A spin-6 Bose gas with collision energies 8, 0, 7, 5, 2, 3, 8: bounds for all particle numbers

N bosons of spin f = 6 share one spatial mode, so each has 13 states. With n_F the number of pairs of total spin F = 0, 2, 4, 6, 8, 10, 12,
H = 8 n₀ + 7 n₄ + 5 n₆ + 2 n₈ + 3 n₁₀ + 8 n₁₂.
Bound the ground-state energy E_N for every N, and the energy per pair e = lim 2E_N/N².

Bounds are rounded outwards (lower ones down, upper ones up), and the certificate's constant and x_F terms down. Gaps and percentages come from the printed numbers, and pair fractions are rounded to sum to 1.

The energy per pair is linear in the fractions x_F of pairs with each F, and any condensate bounds it from above. In one Zeeman state the x_F are squared Clebsch–Gordan coefficients, and the energies are about 8 for |6⟩, 5.609 for |5⟩, 4.711 for |4⟩, 5.138 for |3⟩, 5.610 for |2⟩, 4.723 for |1⟩ and 5.181 for |0⟩. The lowest has x = (0, 0, 0, 0, 45/133, 110/437, 66/161). Among all superpositions of two Zeeman states, the following have the two lowest interior minima. The state √p |4⟩ + √(1 − p) |−3⟩ has at most 4.7114 p² + 5.1377 (1 − p)² + 5.2513 p(1 − p), which is at most 3.766 at p = 0.546. The state √p |5⟩ + √(1 − p) |−4⟩ has at most (129/23) p² + 4.7114 (1 − p)² + 4.9629 p(1 − p), which is at most 3.784 at p = 0.416. Varying all 13 amplitudes gives e ≤ 3.451, with x ≈ (0.00045, 0.15639, <10⁻⁵, 0.10451, 0.31571, 0.21820, 0.20474).

For k = 1, …, 12, the rank-k multipole's square, N + 2 Σ R_k(F) n_F with the 6j symbol R_k(F) = 13{6 6 F; 6 6 k}, isn't negative. So G_k = Σ R_k(F) x_F ≥ −1/(N − 1), which tends to 0. Minimizing over the x_F under such conditions bounds e from below. Start from e ≥ 0 at x₂ = 1, and each time impose the violated one that gains most. Only the closest runners-up are named, and bounds come from the unrounded minima.
1. G₁ = (−42 x₀ − 39 x₂ − 32 x₄ − 21 x₆ − 6 x₈ + 13 x₁₀ + 36 x₁₂)/42 is −13/14 there. Imposing G₁ ≥ 0 gives e ≥ 2.250, at x₂ = 1/4 and x₁₀ = 3/4. In its place, G₃ (which was −0.60) would give 1.520, G₁₀ (which was −0.36) would give 1.483 and G₈ (which was −0.48) would give 1.123.
2. G₂ = (770 x₀ + 609 x₂ + 280 x₄ − 105 x₆ − 370 x₈ − 275 x₁₀ + 484 x₁₂)/770 is −0.0701 there. Imposing G₂ ≥ 0 gives e ≥ 2.422, at x₂ = 88/325, x₁₀ = 204/299 and x₁₂ = 27/575. In its place, G₃ (which was −0.47) would give 2.331, G₁₀ (which was −0.083) would give 2.282 and G₈ (which was −0.027) would give 2.255.
3. G₃ = (−308 x₀ − 184 x₂ + 19 x₄ + 140 x₆ + 58 x₈ − 132 x₁₀ + 121 x₁₂)/308 is −0.436 there. Imposing G₃ ≥ 0 gives e ≥ 3.078, at x₂ ≈ 0.177, x₈ ≈ 0.458, x₁₀ ≈ 0.151 and x₁₂ ≈ 0.214. In its place, G₁₀ (which was −0.091) would give 2.934.
4. G₆ = (14212 x₀ − 1938 x₂ − 3800 x₄ + 5253 x₆ − 4710 x₈ + 5797 x₁₀ + 484 x₁₂)/14212 is −0.107 there. Imposing G₆ ≥ 0 gives e ≥ 3.404, at x₂ ≈ 0.1551, x₆ ≈ 0.0966, x₈ ≈ 0.3307, x₁₀ ≈ 0.2162 and x₁₂ ≈ 0.2014. In its place, G₅ (which was −0.031) would give 3.306.
5. G₅ = (−5236 x₀ − 578 x₂ + 2320 x₄ − 903 x₆ − 930 x₈ + 1749 x₁₀ + 484 x₁₂)/5236 is −0.00168 there. Imposing G₅ ≥ 0 gives e ≥ 3.416, at x₂ ≈ 0.154, x₄ ≈ 0.002, x₆ ≈ 0.096, x₈ ≈ 0.330, x₁₀ ≈ 0.217 and x₁₂ ≈ 0.201.
All 12 now hold. As Σ x_F = 1,
8 x₀ + 7 x₄ + 5 x₆ + 2 x₈ + 3 x₁₀ + 8 x₁₂ ≥ 3.4156 + 0.3449 G₁ + 1.896 G₂ + 6.146 G₃ + 1.139 G₆ + 6.957 G₅ + 14.9973 x₀,
so for every N, 3.4156 N(N − 1) − 16.4829 N ≤ 2E_N ≤ 3.451 N(N − 1). This certificate is rounded. The unrounded one, which isn't printed, proves the stronger 3.416.

Unrounded, the best condensate has, for k ≤ 8, G₁ ≈ 0, G₂ ≈ 0.0090, G₃ ≈ 0, G₄ ≈ 0.18, G₅ ≈ 0, G₆ ≈ 0.0091, G₇ ≈ 0.13, G₈ ≈ 0.037. With its energy rounded up to 3.451, the excess of 0.0354 over 3.4156 comes from the certificate's terms (multiplier times value in the unrounded state), led by 1.896·0.00895 for G₂ (48%), 1.139·0.00909 for G₆ (29%) and 14.9973·0.000449 for x₀ (19%). The other 4% is rounding.

Any q of the bosons have at least the q-particle ground energy, so that energy per pair also bounds e. It can be taken for the plain H, or after subtracting the best multiples of the G_k.
q | levels | e ≥, plain | e ≥, with G_k | gap | time
2 | 7 | 0.000 | 3.416 | 2.7% | 1 ms
3 | 25 | 1.882 | 3.416 | 2.7% | 0.1 s
4 | 86 | 1.888 | 3.416 | 2.7% | 0.5 s
6 | 676 | 2.549 | 3.416 | 2.7% | 2 s
Gaps are shares of 433/91 − 3.451, the gain over the mean pair energy. So 3.416 ≤ e ≤ 3.451, with the lower bound from the unrounded certificate. With the energy capped at that upper bound, the linear program proves that the optimal condensate has x₀ ≤ 0.003 and a spin per boson, √(42 G₁), of at most 0.96.

At finite N, the bounds on E_N are:
N | ≥ (same certificate) | ≥ (linear program at this N) | ≤ (diagonalization) | ≤ (condensate)
4 | −12.5 | 8.8 | 11.4 | 20.8
5 | −7.1 | 16.8 | 24.8 | 34.6
6 | 1.7 | 27.1 | 38.3 | 51.8
8 | 29.7 | 58.1 | 78.9 | 96.7
9 | 48.7 | 79.2 | 105.5 | 124.3